The second heavy-hole miniband of a Ge/SiGe superlattice with three layers in 9.2 nm

At zero in-plane momentum, a heavy hole's envelope u(z) has H = −(d/dz) p (d/dz) + V, with p = (38.1/m) meV nm² for a relative mass m. These model layers repeat without end:

layer | material | d (nm) | V (meV) | m
1 | Si0.3Ge0.7 | 2 | 210 | 0.22
2 | Ge | 6 | 0 | 0.2
3 | Si0.15Ge0.85 | 1.2 | 100 | 0.21

Enclose miniband 2 for all Bloch vectors, in meV.

All bounds are rounded outwards (lower ones down, upper ones up). Widths, gaps and percentages come from the printed bounds.

A free (Neumann) cut lets u jump, so it can only lower the levels. A hard (Dirichlet) one forces u = 0, and can only raise them. Neither leaves any dependence on the Bloch vector. Cutting all three interfaces leaves boxes with levels V + p(jπ/d)², from j = 0 if free and j = 1 if hard. Here p ≈ 173.18, 190.5, 181.4 and pπ²/d² ≈ 427.3, 52.23, 1243. Rounded outwards, the free levels start 0, 52, 100 and the hard ones 53, 209, 471.

Each level is certified by a count. A layer's solution with end values u and w gives ⟨H − E⟩ = a(u² + w²) − 2buw, where q = √(|E − V|/p), a = pq cot qd and b = pq/sin qd (hyperbolic if E < V). Adding these forms gives an exact Schur complement, a cyclic matrix in which neighbouring interfaces couple by −b (the last by +b if u is antiperiodic). So the levels below E number Σ ⌊qd/π⌋, over layers with E > V, plus that matrix's negative pivots (Wittrick–Williams).

By Floquet theory the bottom of miniband 2 is the second antiperiodic level. At E = 94.2, with p and q unrounded in the later columns:

layer | E − V | q | qd | a | b
1 | −115.8 | 0.8177 | 1.635 | 152.793 | 57.370
2 | 94.2 | 0.7032 | 4.219 | 72.003 | −152.084
3 | −5.8 | 0.1788 | 0.215 | 153.503 | 150.037

From the interface before layer 1, the diagonal is 306.296, 224.796, 225.506 and the corner entry 150.037. These rounded entries have pivots 306, 214, 0.33, of the same signs as the exact ones, so the count is 1 + 0 = 1 and the bottom is above 94.2.

The top of miniband 2 is the second periodic level. At E = 110.7:

layer | E − V | q | qd | a | b
1 | −99.3 | 0.7572 | 1.514 | 144.468 | 60.614
2 | 110.7 | 0.7623 | 4.574 | 20.255 | −146.624
3 | 10.7 | 0.2429 | 0.291 | 146.886 | 153.352

From the interface before layer 1, the diagonal is 291.354, 164.723, 167.141 and the corner entry −153.352. These rounded entries have pivots 291, 152, −0.094, of the same signs as the exact ones, so the count is 1 + 1 = 2 and the top is below 110.7.

Bisecting on the same count gives the levels for each choice of cut:

cut at | bottom ≥ | top ≤ | excess over the last row's width | time
every interface | 52 | 209 | 855% | –
middle of layer 1 only | 93.6 | 111.7 | 10% | 46 ms on average
middle of layer 2 only | 29.5 | 115.5 | 423% | –
middle of layer 3 only | 85.9 | 127.6 | 154% | –
no cut | 94.25 | 110.69 | – | 30 ms

The free cut in layer 1 loses about 0.65 at the bottom. Adding γu² just after it and subtracting γu² just before it changes nothing in the uncut crystal, but makes the bound 94.11 at γ = 14, 94.25 at γ = 27 and 93.58 at γ = 55 meV nm. These γ are chosen from the uncut crystal's edge state, as about half, once and twice its p(du/dz)/u ≈ 27.5 there.

With no cut, the bottom is also at most 94.26 and the top at least 110.68, so the width lies in [16.42, 16.44]. Miniband 1 ends in [28.20, 28.21], so the gap below lies in [66.04, 66.06]. Miniband 3 starts in [186.51, 186.52], so the gap above lies in [75.82, 75.84].